An electron in a nanocrystal of cubic symmetry with 18 facets

In nm, the crystal is cut out by x ≤ 5 and x + y ≤ 6, with their images under every permutation and sign change of x, y and z. Bound the lowest eigenvalue λ of the continuum −∇² with hard walls, and the confinement energy 38.1λ/m meV for an effective mass of m = 0.13 electron masses.

Bounds are rounded outwards (lower ones down, upper ones up). Gaps, percentages and energies in meV come from the printed bounds.

facet | copies | corners | area | distance from (0, 0, 0) | copies×area/distance
x = 5 | 6 | (5, −1, −1), (5, 1, −1), (5, 1, 1), (5, −1, 1) | 4 | 5 | 24/5
x + y = 6 | 12 | (5, 1, −1), (3, 3, −3), (1, 5, −1), (1, 5, 1), (3, 3, 3), (5, 1, 1) | 16√2 | 3√2 | 64

The volume is 40 + 384 = 424, and a ball of that volume has a lower level (Faber–Krahn), so λ ≥ 0.4544. A trial state that is constant on scaled copies of the surface gives λ ≤ π²Σ(area/distance)/(3×volume) ≈ π²×68.800/(3×424.00), at most 0.5339.

The section at height z or −z has the area S = 68 for 0 ≤ z ≤ 1, 72 − 4z² for 1 ≤ z ≤ 3 and 144 − 48z + 4z² for 3 ≤ z ≤ 5. By Faber–Krahn in the plane it costs at least V = (2.4048255…)²π/S, so the lowest level of −f″ + Vf is a lower bound. With each slab's least V, integrate −f″ + Vf = 0.417f downwards from f(5) = 0:

down to z | largest S | V ≥ | −f′/f
4.75 | 6.250 | 2.90 | 4.20
4.5 | 9.000 | 2.01 | 2.28
4.25 | 12.25 | 1.48 | 1.63
4 | 16.00 | 1.13 | 1.29
3.75 | 20.25 | 0.897 | 1.07
3.5 | 25.00 | 0.726 | 0.904
3.25 | 30.25 | 0.600 | 0.775
3 | 36.00 | 0.504 | 0.668
2.75 | 41.75 | 0.435 | 0.576
2.5 | 47.00 | 0.386 | 0.497
2.25 | 51.75 | 0.351 | 0.427
2 | 56.00 | 0.324 | 0.365
1.75 | 59.75 | 0.304 | 0.308
1.5 | 63.00 | 0.288 | 0.256
1.25 | 65.75 | 0.276 | 0.207
1 | 68.00 | 0.267 | 0.161
0.75 | 68.00 | 0.267 | 0.119
0.5 | 68.00 | 0.267 | 0.079
0.25 | 68.00 | 0.267 | 0.041
0 | 68.00 | 0.267 | 0.0029

With no node and f still growing at the middle, λ ≥ 0.417. Among states even under x → −x, y → −y and z → −z, Liu's Crouzeix–Raviart bound (11104 faces) puts the first two levels above 0.450 and 1.31. Given the second, Lehmann–Goerisch turns each Ritz upper bound into a lower one, here with polynomials on 120 tetrahedra:

degree | functions | lower | upper | gap/upper | time
2 | 169 | 0.4707 | 0.4775 | 1.4% | 20 ms
3 | 558 | 0.47301 | 0.47328 | 0.057% | 60 ms
4 | 1310 | 0.473098 | 0.473160 | 0.013% | 0.2 s
6 | 4383 | 0.4731235 | 0.4731319 | 0.0018% | 1.1 s

With 0.4731235 ≤ λ ≤ 0.4731319, the energy is 138.661 to 138.665 meV, of which Faber–Krahn proves 96% and the slices 88%. The lowest level that is odd under x → −x lies in [0.96371, 0.96394], by the same method, so it is 143.77 to 143.85 meV higher.